From DQ towards DQG, one inequality at a time: the nitronium ion (NO₂⁺), (8e, 6o)

The model geometry is linear, with these bond lengths in Å: each N–O 1.11. H is the Coulomb Hamiltonian of 8 electrons in the 6 natural orbitals of a ¹Ag CASSCF/cc-pVDZ solution, with 7 inner orbitals (4 ag, 3 b₁u) kept full. This finite model is defined by its integrals in double precision, and its lower bounds say nothing about the continuum.

Orbitals (D2h labels; main atomic weights):
1 (b₂u), 2 (b₃u): π(N–O); N 2p 52%, O 2p 47%
3 (b₂g), 4 (b₃g): nonbonding π; O 2p 99%
5 (b₂u), 6 (b₃u): π*(N–O); O 2p 50%, N 2p 48%

The determinant Φ with occupations |222200⟩ lies at −203.6951 hartree. E is H's lowest singlet eigenvalue, in millihartree (mEh) from there, and −E will be called the correlation energy. Starting from the DQ lower bound, how much does each short violated inequality of type G buy?

Energy bounds are rounded outwards (lower ones down, upper ones up). The gaps and percentages that follow come from the printed numbers.

⟨H⟩ is linear in the one- and two-electron density matrices (the moments), so its minimum under conditions that every state obeys is a lower bound, here certified in interval arithmetic. The minimizing moments are called the optimum. With annihilators a, occupations n = a†a and their total N, ⟨B†B⟩ ≥ 0 for any linear combination B of monomials aa (D), a†a† (Q) or a†a (G). The moments are spin-invariant, and obey the sum rules ⟨X(N − 8)⟩ = ⟨XS_z⟩ = 0 for X = 1 or a†a.

Full CI (33 ¹Ag functions) gives a state Ψ with the leading weights |222200⟩ 0.902, |221111⟩ 0.034, |222020⟩ 0.016, |220202⟩ 0.016, |112211⟩ 0.010, |022220⟩ 0.0057 and occupations 1.973, 1.973, 1.924, 1.924, 0.103, 0.103. Ψ proves E ≤ −144.83 and is numerically exact, so a lower bound's gap to that is its own slack. DQ gives E ≥ −445.6, a gap of 208% of the correlation energy, and DQG gives E ≥ −152.78 (5.5%, in 0.04 s). Each step below finds a few monomials that expose a violation in the last optimum, imposes the condition on all their combinations (a small block of its matrix), and minimizes again. Progress is given as a share of the way from DQ to DQG. Moments are uncertified, and those of the DQ optimum include the occupations 1.959, 1.959, 1.698, 1.698, 0.343, 0.343.

Step 1. The optimum violates G on orbitals 3, 4 [nonbonding π] and 5, 6 [π*(N–O)]. Take B₁ = a†₅↑a₄↑, B₂ = a†₄↓a₅↓ and B₃ = a†₃↑a₆↑.
rounded mean of | Ψ | DQ
B₁†B₁ = n₄↑(1−n₅↑) = n₄↑ − n₄↑n₅↑ | 0.948 | 0.829
B₂†B₂ = (1−n₄↓)n₅↓ = n₅↓ − n₄↓n₅↓ | 0.037 | 0.151
B₃†B₃ = (1−n₃↑)n₆↑ = n₆↑ − n₃↑n₆↑ | 0.037 | 0.151
B₁†B₂ = a†₄↑a₅↑a†₄↓a₅↓ = a†₄↑a†₄↓a₅↓a₅↑ | −0.123 | −0.351
B₁†B₃ = a†₄↑a₅↑a†₃↑a₆↑ = −a†₃↑a†₄↑a₆↑a₅↑ | 0.080 | 0.351
B₂†B₃ = a†₅↓a₄↓a†₃↑a₆↑ = −a†₃↑a†₅↓a₆↑a₄↓ | −0.022 | 0.000
For B = B₁ + B₂ − B₃, the last column gives ⟨B†B⟩ = 0.829 + 0.151 + 0.151 − 2×0.351 − 2×0.351 − 2×0.000 = −0.273, against 0.660 in Ψ. Then E ≥ −410.3, up by 35.3, and 12% of the way.

Step 2. The optimum violates G on orbitals 3, 4 [nonbonding π]. For B = a†₄↑a₃↓, B†B = n₃↓(1−n₄↑) = n₃↓ − n₃↓n₄↑ has the mean 0.026 in Ψ, but −0.088 in that optimum. Then E ≥ −392.4, up by 17.9, and 18% of the way.

Step 3. The optimum violates G on orbitals 3, 4 [nonbonding π] and 5, 6 [π*(N–O)]. Take B₁ = a†₆↓a₃↓, B₂ = a†₃↑a₆↑ and B₃ = a†₄↑a₅↑.
rounded mean of | Ψ | after step 2
B₁†B₁ = n₃↓(1−n₆↓) = n₃↓ − n₃↓n₆↓ | 0.948 | 0.816
B₂†B₂ = (1−n₃↑)n₆↑ = n₆↑ − n₃↑n₆↑ | 0.037 | 0.156
B₃†B₃ = (1−n₄↑)n₅↑ = n₅↑ − n₄↑n₅↑ | 0.037 | 0.141
B₁†B₂ = a†₃↓a₆↓a†₃↑a₆↑ = a†₃↑a†₃↓a₆↓a₆↑ | −0.123 | −0.319
B₁†B₃ = a†₃↓a₆↓a†₄↑a₅↑ = −a†₃↓a†₄↑a₆↓a₅↑ | 0.096 | 0.333
B₂†B₃ = a†₆↑a₃↑a†₄↑a₅↑ = −a†₄↑a†₆↑a₅↑a₃↑ | −0.026 | 0.056
For B = B₁ + B₂ − B₃, the last column gives ⟨B†B⟩ = 0.816 + 0.156 + 0.141 − 2×0.319 − 2×0.333 − 2×0.056 = −0.303, against 0.636 in Ψ. Then E ≥ −348.2, up by 44.2, and 33% of the way.

Step 4. The optimum violates G on orbitals 3, 4 [nonbonding π] and 5, 6 [π*(N–O)]. Take B₁ = a†₅↑a₄↑, B₂ = a†₅↓a₄↓ and B₃ = a†₃↑a₆↑.
rounded mean of | Ψ | after step 3
B₁†B₁ = n₄↑(1−n₅↑) = n₄↑ − n₄↑n₅↑ | 0.948 | 0.852
B₂†B₂ = n₄↓(1−n₅↓) = n₄↓ − n₄↓n₅↓ | 0.948 | 0.852
B₃†B₃ = (1−n₃↑)n₆↑ = n₆↑ − n₃↑n₆↑ | 0.037 | 0.087
B₁†B₂ = a†₄↑a₅↑a†₅↓a₄↓ = −a†₄↑a†₅↓a₅↑a₄↓ | 0.018 | 0.000
B₁†B₃ = a†₄↑a₅↑a†₃↑a₆↑ = −a†₃↑a†₄↑a₆↑a₅↑ | 0.080 | 0.234
B₂†B₃ = a†₄↓a₅↓a†₃↑a₆↑ = −a†₃↑a†₄↓a₆↑a₅↓ | 0.096 | 0.300
For B = B₁ + B₂ − 3B₃, the last column gives ⟨B†B⟩ = 0.852 + 0.852 + 9×0.087 + 2×0.000 − 6×0.234 − 6×0.300 = −0.717, against 1.209 in Ψ. Then E ≥ −335.7, up by 12.5, and 38% of the way.

Step 5. The optimum violates G on orbitals 3, 4 [nonbonding π] and 5, 6 [π*(N–O)]. Take B₁ = a†₆↑a₄↓ and B₂ = a†₃↑a₅↓.
rounded mean of | Ψ | after step 4
B₁†B₁ = n₄↓(1−n₆↑) = n₄↓ − n₄↓n₆↑ | 0.924 | 0.796
B₂†B₂ = (1−n₃↑)n₅↓ = n₅↓ − n₃↑n₅↓ | 0.013 | 0.029
B₁†B₂ = a†₄↓a₆↑a†₃↑a₅↓ = a†₃↑a†₄↓a₆↑a₅↓ | −0.096 | −0.232
In the last column the cross term's size exceeds the Cauchy–Schwarz limit √(0.796×0.029) = 0.152. For B = B₁ + 3B₂, ⟨B†B⟩ = 0.796 + 9×0.029 − 6×0.232 = −0.335, against 0.465 in Ψ. Then E ≥ −334.5, up by 1.2, and 38% of the way.

Step 6. The optimum violates G on orbitals 3, 4 [nonbonding π] and 5, 6 [π*(N–O)]. Take B₁ = a†₅↑a₃↓ and B₂ = a†₄↑a₆↓.
rounded mean of | Ψ | after step 5
B₁†B₁ = n₃↓(1−n₅↑) = n₃↓ − n₃↓n₅↑ | 0.924 | 0.830
B₂†B₂ = (1−n₄↑)n₆↓ = n₆↓ − n₄↑n₆↓ | 0.013 | 0.032
B₁†B₂ = a†₃↓a₅↑a†₄↑a₆↓ = a†₃↓a†₄↑a₆↓a₅↑ | −0.096 | −0.227
In the last column the cross term's size exceeds the Cauchy–Schwarz limit √(0.830×0.032) = 0.163. For B = B₁ + 3B₂, ⟨B†B⟩ = 0.830 + 9×0.032 − 6×0.227 = −0.244, against 0.465 in Ψ. Then E ≥ −333.6, up by 0.9, and 38% of the way.

Step 7. The optimum violates G on orbitals 3, 4 [nonbonding π] and 5, 6 [π*(N–O)]. Take B₁ = a†₆↑a₃↑, B₂ = a†₆↓a₃↓ and B₃ = a†₄↑a₅↑.
rounded mean of | Ψ | after step 6
B₁†B₁ = n₃↑(1−n₆↑) = n₃↑ − n₃↑n₆↑ | 0.948 | 0.854
B₂†B₂ = n₃↓(1−n₆↓) = n₃↓ − n₃↓n₆↓ | 0.948 | 0.854
B₃†B₃ = (1−n₄↑)n₅↑ = n₅↑ − n₄↑n₅↑ | 0.037 | 0.087
B₁†B₂ = a†₃↑a₆↑a†₆↓a₃↓ = −a†₃↑a†₆↓a₆↑a₃↓ | 0.018 | 0.000
B₁†B₃ = a†₃↑a₆↑a†₄↑a₅↑ = −a†₃↑a†₄↑a₆↑a₅↑ | 0.080 | 0.224
B₂†B₃ = a†₃↓a₆↓a†₄↑a₅↑ = −a†₃↓a†₄↑a₆↓a₅↑ | 0.096 | 0.224
For B = B₁ + B₂ − 3B₃, the last column gives ⟨B†B⟩ = 0.854 + 0.854 + 9×0.087 + 2×0.000 − 6×0.224 − 6×0.224 = −0.197, against 1.209 in Ψ. Then E ≥ −329.2, up by 4.4, and 40% of the way.

Step 8. The optimum violates G on orbitals 3, 4 [nonbonding π] and 5, 6 [π*(N–O)]. Take B₁ = a†₆↓a₃↓, B₂ = a†₅↓a₄↓ and B₃ = a†₃↑a₆↑.
rounded mean of | Ψ | after step 7
B₁†B₁ = n₃↓(1−n₆↓) = n₃↓ − n₃↓n₆↓ | 0.948 | 0.868
B₂†B₂ = n₄↓(1−n₅↓) = n₄↓ − n₄↓n₅↓ | 0.948 | 0.868
B₃†B₃ = (1−n₃↑)n₆↑ = n₆↑ − n₃↑n₆↑ | 0.037 | 0.099
B₁†B₂ = a†₃↓a₆↓a†₅↓a₄↓ = −a†₃↓a†₅↓a₆↓a₄↓ | −0.026 | −0.020
B₁†B₃ = a†₃↓a₆↓a†₃↑a₆↑ = a†₃↑a†₃↓a₆↓a₆↑ | −0.123 | −0.239
B₂†B₃ = a†₄↓a₅↓a†₃↑a₆↑ = −a†₃↑a†₄↓a₆↑a₅↓ | 0.096 | 0.215
For B = B₁ − B₂ + 4B₃, the last column gives ⟨B†B⟩ = 0.868 + 0.868 + 16×0.099 + 2×0.020 − 8×0.239 − 8×0.215 = −0.272, against 0.788 in Ψ. Then E ≥ −327.6, up by 1.6, and 40% of the way.

Step 9. The optimum violates G on orbitals 3, 4 [nonbonding π] and 5, 6 [π*(N–O)]. Take B₁ = a†₅↓a₄↓, B₂ = a†₆↓a₃↓ and B₃ = a†₄↑a₅↑.
rounded mean of | Ψ | after step 8
B₁†B₁ = n₄↓(1−n₅↓) = n₄↓ − n₄↓n₅↓ | 0.948 | 0.860
B₂†B₂ = n₃↓(1−n₆↓) = n₃↓ − n₃↓n₆↓ | 0.948 | 0.859
B₃†B₃ = (1−n₄↑)n₅↑ = n₅↑ − n₄↑n₅↑ | 0.037 | 0.106
B₁†B₂ = a†₄↓a₅↓a†₆↓a₃↓ = −a†₄↓a†₆↓a₅↓a₃↓ | −0.026 | 0.000
B₁†B₃ = a†₄↓a₅↓a†₄↑a₅↑ = a†₄↑a†₄↓a₅↓a₅↑ | −0.123 | −0.227
B₂†B₃ = a†₃↓a₆↓a†₄↑a₅↑ = −a†₃↓a†₄↑a₆↓a₅↑ | 0.096 | 0.223
For B = B₁ − B₂ + 4B₃, the last column gives ⟨B†B⟩ = 0.860 + 0.859 + 16×0.106 − 2×0.000 − 8×0.227 − 8×0.223 = −0.185, against 0.788 in Ψ. Then E ≥ −327.3, up by 0.3, and 40% of the way.

Step 10. The optimum violates G on orbitals 3, 4 [nonbonding π]. Take B₁ = a†₄↓a₃↓ and B₂ = a†₃↑a₄↑.
rounded mean of | Ψ | after step 9
B₁†B₁ = n₃↓(1−n₄↓) = n₃↓ − n₃↓n₄↓ | 0.029 | 0.016
B₂†B₂ = (1−n₃↑)n₄↑ = n₄↑ − n₃↑n₄↑ | 0.029 | 0.016
B₁†B₂ = a†₃↓a₄↓a†₃↑a₄↑ = a†₃↑a†₃↓a₄↓a₄↑ | 0.003 | 0.035
In the last column the cross term's size exceeds the Cauchy–Schwarz limit √(0.016×0.016) = 0.016. For B = B₁ − B₂, ⟨B†B⟩ = 0.016 + 0.016 − 2×0.035 = −0.038, against 0.052 in Ψ. Then E ≥ −327.3, with no visible gain.

Some later steps, taken in the same way:
step | type | the block's lowest eigenvalue | E ≥ | of the way | gap over −E
15 | G | −0.0069 | −327.1 | 40% | 126%
20 | G | −0.00095 | −326.9 | 41% | 126%
25 | G | −0.000004 | −326.9 | 41% | 126%

At step 10, withdrawing the block of step 1, 2, 3, 4, 5, 6, 7, 8, 9 or 10 would cost 51.2, under 0.1, 16.3, 0.6, 1.1, 1.1, 4.7, 1.4, 0.3 or under 0.1 mEh. After step 25 the search finds nothing more to add. After step 25, the whole matrix still has an eigenvalue of −0.29 in G.